Closed-form bounds for a 16-site piece of the square lattice in the Hubbard model

The sites, with one orbital each, lie on a square grid:

 1   2   3   4   5
 6   7   8       9
10  11  12  13  14
15  16

The 21 nearest-neighbour bonds are 1–2–3–4–5, 6–7–8, 10–11–12–13–14, 15–16, 1–6, 2–7, 3–8, 5–9, 6–10, 7–11, 8–12, 9–14, 10–15 and 11–16. The Hamiltonian is H = −t Σ hᵢⱼ + U Σ nᵢ↑nᵢ↓, where hᵢⱼ = Σσ (c†ᵢσ cⱼσ + h.c.) hops along a bond. Here t = 1 and U = 8, so energies are in units of t.

We bracket E₀, the lowest energy of this finite lattice model with 16 electrons, from the bond graph and its spectrum. Working figures are rounded, while bounds come from interval arithmetic.

Bounds are rounded outwards (lower ones down, upper ones up), and working figures to the nearest. Gaps and percentages come from the printed bounds.

The graph is bipartite, with the eight sites 1, 3, 5, 7, 10, 12, 14 and 16 on one sublattice and eight on the other, so by Lieb's theorem the ground state has spin 0. Its adjacency matrix A has no zero eigenvalues, and the eigenvalues are ±x, where y = x² solves y⁸ − 21y⁷ + 162y⁶ − 597y⁵ + 1109y⁴ − 982y³ + 343y² − 41y + 1 = 0. So x = 2.99398, 2.02922, 1.84647, 1.50565, 1.28859, 0.61272, 0.41675 and 0.17993. Dropping the repulsion gives E₀ ≥ −2Σx ≥ −21.747.

Langer and Mattis's bound splits H − 32 by spin, into two copies of Tσ + 2Σsᵢ(nᵢσ − ½), where Tσ is one spin's hopping and sᵢ = 2nᵢ,−σ − 1 = ±1 is conserved. With s the diagonal matrix of those signs, each is at least −½tr√(A² + 4 − 2(As + sA)). Changing sign on one sublattice reverses only the last term, so by concavity it can be dropped:
E₀ ≥ 32 − tr√(A² + 4) ≈ 32 − 2(3.6005 + 2.8492 + 2.7220 + 2.5034 + 2.3792 + 2.0918 + 2.0430 + 2.0081) = −8.3944, and the certified bound is E₀ ≥ −8.395.

Counting closed walks avoids the eigenvalues. From tr A² = 42, Jensen's inequality gives E₀ ≥ 32 − 16√(21/8 + 4) ≥ −9.183. The graph has 21 bonds, 38 two-bond paths, 73 three-bond paths, 14 three-armed stars, five 4-cycles, 24 tailed 4-cycles and five 6-cycles, so tr A⁴ = 2×21 + 4×38 + 8×5 = 234 and tr A⁶ = 2×21 + 12×38 + 6×73 + 12×14 + 48×5 + 12×24 + 12×5 = 1692. The Gauss rule with these moments of y = x² has nodes at the roots of 55y² − 479y + 453, 1.0795 and 7.6296, with weights 12.2248 and 3.7752. It can only overestimate √(y + 4), whose fourth derivative is negative, so E₀ ≥ −8.427, which recovers 96% of the 0.788 that Jensen lost.

For upper bounds, let the two spins fill the negative levels of −A with opposite staggered potentials ±Δ. At Δ = 3.7, with ω = √(x² + Δ²), each eigenvalue ±x contributes −x²/ω to the hopping energy and Δ/ω to the total staggered moment.

x | eigenvalues | ω | x²/ω | Δ/ω
2.99398 | 2 | 4.75961 | 1.88333 | 0.77737
2.02922 | 2 | 4.21992 | 0.97578 | 0.87679
1.84647 | 2 | 4.13515 | 0.82450 | 0.89477
1.50565 | 2 | 3.99462 | 0.56751 | 0.92625
1.28859 | 2 | 3.91797 | 0.42381 | 0.94437
0.61272 | 2 | 3.75039 | 0.10010 | 0.98656
0.41675 | 2 | 3.72340 | 0.04665 | 0.99372
0.17993 | 2 | 3.70437 | 0.00874 | 0.99882

The hopping energy is −9.66084, and the moment per site is m = 0.924831. Each site's double occupancy is (1 − mᵢ²)/4, and uneven moments only lower the total, so this spin-density wave's repulsion is at most 32(1 − m²) ≈ 4.63000, and E₀ ≤ −5.030. A self-consistent unrestricted determinant reaches −5.039, with |n↑ − n↓| = 0.94 (1, 4, 5, 9, 13, 14, 15, 16), 0.92 (2, 6, 8, 10), 0.91 (3, 12) and 0.89 (7, 11) on the sites in brackets.

A product of singlets puts the two-electron ground state on 1–6, 2–7, 3–8, 4–5, 9–14, 10–15, 11–16 and 12–13 (4 − √20 = −0.47214 each). The other 13 bonds average to zero, so E₀ ≤ −3.777.

With the unrestricted determinant, −8.395 ≤ E₀ ≤ −5.039, a gap of 67% of that state's binding energy from separate sites. Redoing the closed-form constructions at other U, with Δ retuned (to 0, the free determinant, for U ≤ 1), gives:

U | E₀ ≥ | ≤ spin-density wave | ≤ product of singlets | gap to the best of these
0.5 | −19.931 | −19.746 | −14.124 | 0.94%
1 | −18.414 | −17.746 | −12.492 | 3.8%
2 | −15.961 | −13.986 | −9.888 | 14%
4 | −12.459 | −9.083 | −6.627 | 37%
16 | −4.873 | −2.595 | −1.969 | 88%